Glauber dynamics of the Blume–Capel model on the breathing kagome lattice

Every site of the breathing kagome lattice (each site has 2 up-triangle bonds and 2 down-triangle bonds) has a spin +, 0 or −. A configuration's weight has a factor 10/9 per up-triangle bond that is ++ or −− (its inverse if +−), 3/4 per down-triangle bond that is ++ or −− (its inverse if +−) and 2 per nonzero spin. At rate 1 each site is redrawn given the rest. Bound the generator's least nonzero decay rate Δ, for all large periodic systems whose sides are multiples of 6 cells.

All bounds and ranges are rounded outwards (lower limits down, upper ones up). The percentage width comes from the printed bounds.

Dobrushin's bound. A one-site difference between two coupled copies heals at rate 1. It spreads to a neighbour no faster than its influence, the total variation by which it changes that neighbour's law. So Δ ≥ 1 − Σ influence. Throughout, outside neighbours are treated as independent, even if shared or adjacent, which only adds cases. A site's law, as one neighbour (the partner) changes, with one row for each value of its odds, up to symmetry:
other neighbours | odds +:0:− without the partner | odds if the partner is +, 0, − | influence (decimals rounded up)
up-triangle bond:
up-triangle 0, down-triangle +− | 2:1:2 | 100:45:81, 2:1:2, 81:45:100 | 19/226
up-triangle 0, down-triangle +0 | 9:6:16 | 25:15:36, 9:6:16, 729:540:1600 | 241/2869
up-triangle 0, down-triangle ++ | 81:72:256 | 25:20:64, 81:72:256, 6561:6480:25600 | 0.0754
up-triangle +, down-triangle −− | 25600:6480:6561 | 2560000:583200:531441, 25600:6480:6561, 256:72:81 | 0.0708
up-triangle +, down-triangle 0− | 1600:540:729 | 160000:48600:59049, 1600:540:729, 16:6:9 | 0.0817
up-triangle +, down-triangle +− | 100:45:81 | 10000:4050:6561, 100:45:81, 2:1:2 | 0.0852
up-triangle +, down-triangle +0 | 25:15:36 | 1250:675:1458, 25:15:36, 9:6:16 | 0.0852
up-triangle +, down-triangle ++ | 25:20:64 | 625:450:1296, 25:20:64, 81:72:256 | 0.0794
down-triangle bond:
up-triangle +−, down-triangle 0 | 2:1:2 | 9:6:16, 2:1:2, 16:6:9 | 7/31
up-triangle +−, down-triangle + | 9:6:16 | 81:72:256, 9:6:16, 2:1:2 | 462/2045
up-triangle +0, down-triangle − | 1600:540:729 | 100:45:81, 1600:540:729, 25600:6480:6561 | 0.2201
up-triangle +0, down-triangle 0 | 100:45:81 | 25:15:36, 100:45:81, 1600:540:729 | 0.2288
up-triangle +0, down-triangle + | 25:15:36 | 25:20:64, 25:15:36, 100:45:81 | 0.2288
up-triangle ++, down-triangle − | 160000:48600:59049 | 10000:4050:6561, 160000:48600:59049, 2560000:583200:531441 | 0.2115
up-triangle ++, down-triangle 0 | 10000:4050:6561 | 1250:675:1458, 10000:4050:6561, 160000:48600:59049 | 0.2284
up-triangle ++, down-triangle + | 1250:675:1458 | 625:450:1296, 1250:675:1458, 10000:4050:6561 | 0.2283
With the largest influences rounded up, 1 − (2·0.0852 + 2·0.2288) gives Δ ≥ 0.372.

Pairs. Minus the generator is a sum H of projectors hₓ = 1 − (conditional average over site x), which commute unless adjacent, so H² ≥ H + Σ{h,h′} over bonds. Also {h,h′} ≥ −c(h + h′), with c the two sites' maximal correlation given the rest. The largest distinct values:
bond | their odds without each other | joint weights | c²
up-triangle | 100:45:81, 100:45:81 | [[20000,8100,13122], [8100,3645,6561], [13122,6561,13122]] | 0.00696
up-triangle | 100:45:81, 2:1:2 | [[10000,4500,8100], [4050,2025,4050], [6561,3645,8100]] | 0.00701
up-triangle | 100:45:81, 81:45:100 | [[10000,5000,10000], [4050,2250,5000], [6561,4050,10000]] | 0.00696
up-triangle | 2:1:2, 2:1:2 | [[200,90,162], [90,45,90], [162,90,200]] | 361/51076
down-triangle | 1250:675:1458, 1250:675:1458 | [[390625,281250,810000], [281250,151875,328050], [810000,328050,531441]] | 0.0506
down-triangle | 1250:675:1458, 2:1:2 | [[5625,3750,10000], [4050,2025,4050], [11664,4374,6561]] | 0.0508
down-triangle | 100:45:81, 2:1:2 | [[900,600,1600], [540,270,540], [1296,486,729]] | 0.0506
down-triangle | 2:1:2, 2:1:2 | [[9,6,16], [6,3,6], [16,6,9]] | 49/961
So c ≤ 19/226 on up-triangle bonds and 7/31 on down-triangle bonds. Then 1 − (2·19/226 + 2·7/31) gives Δ ≥ 0.380.

Clusters. A semidefinite program shares the products in H² among the connected sets of k sites, so that each set's Σb{h,h′} + Σah is ≥ 0 for every boundary. Then Δ ≥ 1 − Σa, summed over the sets that contain a site.
k | shapes | boundary cases | Δ ≥ (each a constant) | Δ ≥ (each a depends on the neighbours) | unknowns in the latter | seconds
2 | 2 | 240 | 0.380 | 0.410 | 90 | 0.2

Upper bound. Δ ≤ ⟨H²⟩/⟨H⟩ for any test function. Take Σεₓuₓ, with u = 1, 0, −1 on +, 0, − and ε having phases in multiples of π/3 whose differences have mean cosine 1 on up-triangle bonds and −1/2 on down-triangle bonds (averaging over the pattern's symmetric images gives every such bond that mean). With dₓ = hₓuₓ, the ratio is 1 + 2Σ_bonds Re(ε*ε′)⟨dd′⟩/Σ_sites |ε|²⟨d²⟩. Each average lies between its extremes over all boundary conditions of a surrounding patch:
patch | ⟨d²⟩ | ⟨dd′⟩ up-triangle | ⟨dd′⟩ down-triangle | Δ ≤
7 sites (0.03 s) | 0.729 to 0.739 | −0.0577 to −0.0564 | 0.155 to 0.159 | 0.638
10 sites (0.07 s) | 0.733 to 0.738 | −0.0577 to −0.0569 | 0.156 to 0.159 | 0.635
12 sites (0.2 s) | 0.734 to 0.737 | −0.0576 to −0.057 | 0.156 to 0.158 | 0.634
Per cell, the last is 1 + (−6·0.057 − 3·0.156)/(3·0.737). So 0.410 ≤ Δ ≤ 0.634, a width of 35% of the upper bound.